The ground-state spin of Mn₈ as a singly bridged double cubane

Sites 1, 2, 3, 6, 7, 8 are Mn³⁺ (s = 2); sites 4, 5 are Mn²⁺ (s = 5/2). H = Σ J Sᵢ·Sⱼ over 13 bonds (model values, cm⁻¹):
J = 6 on 1–2, 1–3, 2–3, 6–7, 6–8, 7–8
J = 2 on 1–4, 2–4, 3–4, 5–6, 5–7, 5–8
J = 1 on 4–5
Without diagonalizing, which total spin from 0 to 17 has the least energy E(S)? M is the total Sᶻ.

Bounds are rounded outwards (lower ones down, upper ones up). Differences and the percentage come from the printed bounds.

Lieb–Mattis fails on the loop 1–2–3–1, with its 3 antiferromagnetic bonds. A best collinear state turns 2, 3, 5, 6 down and frustrates 1–4, 2–3, 5–6, 7–8, for an energy −210.25 + 2×68 = −74.25 and |M| = 0.

S(A) sums the spins on the sites A, and a ⊗ b → c gives the sizes of two spins and of their sum. In a coupled state Sᵢ acts as gᵢS(A) (projection theorem), with g = 1 at first. Joining A to B adds the energy K times the product S(A)·S(B), where K = Σ J gᵢgⱼ over the bonds between them:
  S₁ with S₂, 2 ⊗ 2 → 1: product (2 − 6 − 6)/2 = −5, K = 6, energy −30; g scales by 1/2 and 1/2.
  S₆ with S₈, 2 ⊗ 2 → 3: product (12 − 6 − 6)/2 = 0, K = 6, energy 0; g scales by 1/2 and 1/2.
  S(1,2) with S₃, 1 ⊗ 2 → 1: product (2 − 2 − 6)/2 = −3, K = 2×6×(1/2) = 6, energy −18; g scales by (2 − 3)/2 = −1/2 and 3/2.
  S(6,8) with S₇, 3 ⊗ 2 → 1: product (2 − 12 − 6)/2 = −8, K = 2×6×(1/2) = 6, energy −48; g scales by (12 − 8)/2 = 2 and −1.
  S(1,2,3) with S₄, 1 ⊗ 5/2 → 3/2: product (3.75 − 2 − 8.75)/2 = −3.5, K = 2×2×(−1/4) + 2×(3/2) = 2, energy −7; g scales by (2 − 3.5)/3.75 = −2/5 and 7/5.
  S(1,2,3,4) with S(6,7,8), 3/2 ⊗ 1 → 5/2: product (8.75 − 3.75 − 2)/2 = 1.5, K = 0, energy 0; g scales by (3.75 + 1.5)/8.75 = 3/5 and 2/5.
  S(1,2,3,4,6,7,8) with S₅, 5/2 ⊗ 5/2 → 0: product (0 − 8.75 − 8.75)/2 = −8.75, K = 1×(21/25) + 2×2×(2/5) + 2×(−2/5) = 1.64, energy −14.35.
So min E ≤ −30 − 18 − 48 − 7 − 14.35 = −117.35, with S = 0. A matrix-product state certifies E(0) ≤ −117.47. Any sector with a lower bound above that is out.

Split H − 9M into solvable pieces, whose minima add up to a lower bound. M′ is a piece's own M:
  S₄·S₅ − 4M′ is least at 5/2 ⊗ 5/2 → 3: −2.75 − 4×3 = −14.75
  2 S(1,2,3)² − 4M′ is least at spin 0: 2×0 − 4×0 = 0; likewise S(6,7,8)²
  S(1,2,3,4)² − 5M′ is least at spin 3/2: 3.75 − 5×(3/2) = −3.75; likewise S(5,6,7,8)²
Bonds in several pieces get their full J: 4 + 2 = 6 on 1–2 (and bonds equivalent by symmetry). The pieces' fields total 5 + 4 = 9 on every site. Subtract the squares' s(s+1) terms, 125.5. The sum is −14.75 − 2×3.75 − 125.5 = −147.75, so at M = S, E(S) ≥ −147.75 + 9S. That reaches −117.47 at S ≈ 3.36, and excludes S ≥ 4.

A moment bound minimizes ⟨H⟩ requiring only ⟨O†O⟩ ≥ 0 for spin polynomials O of a given degree (at degree 3, scalars and vectors on connected sites), and that S² acts as S(S+1) in the moments used. Optimality adds two facts about a sector's lowest state: ⟨[H, Sᵢ·Sⱼ×Sₖ]⟩ = 0, and ⟨[O, [H, O]]⟩ ≥ 0 for O = Σ c Sᵢ·Sⱼ. Certified bounds on E(S) (costs are for S = 0), with a dash where one wasn't run:
S | multiplets | degree 1 (5 moments, <0.1 s) ≥ | degree 2 (37, <0.1 s) ≥ | + optimality (37, <0.1 s) ≥ | + degree 3 (111, 0.4 s) ≥ | trial ≤
0 | 1325 | −122.59 | −118.73 | −118.73 | −118.71 | −117.47
1 | 3785 | −121.30 | −117.63 | −117.62 | −117.53 | −116.58
2 | 5720 | −118.73 | −115.40 | – | – | –
3 | 6910 | −114.87 | – | – | – | –
The spins not listed are already excluded.

Degree 1 removes S = 3; degree 2 removes S = 2; optimality removes none; degree 3 removes none. E(0) is enclosed to 1.24 cm⁻¹ (1.1% of 117.47). The bounds don't decide between S = 0 and 1. The trial energy for S = 1 is 0.89 cm⁻¹ above that for 0, and E(1) is enclosed to 0.95.

Uncertified, symmetrized ⟨Sᵢ·Sⱼ⟩ at S = 0 in the last relaxation (trial state in brackets), for one bond of each symmetry class: −2.85 (−2.67) on 1–2, −0.65 (−1.16) on 1–4, −8.14 (−7.59) on 4–5.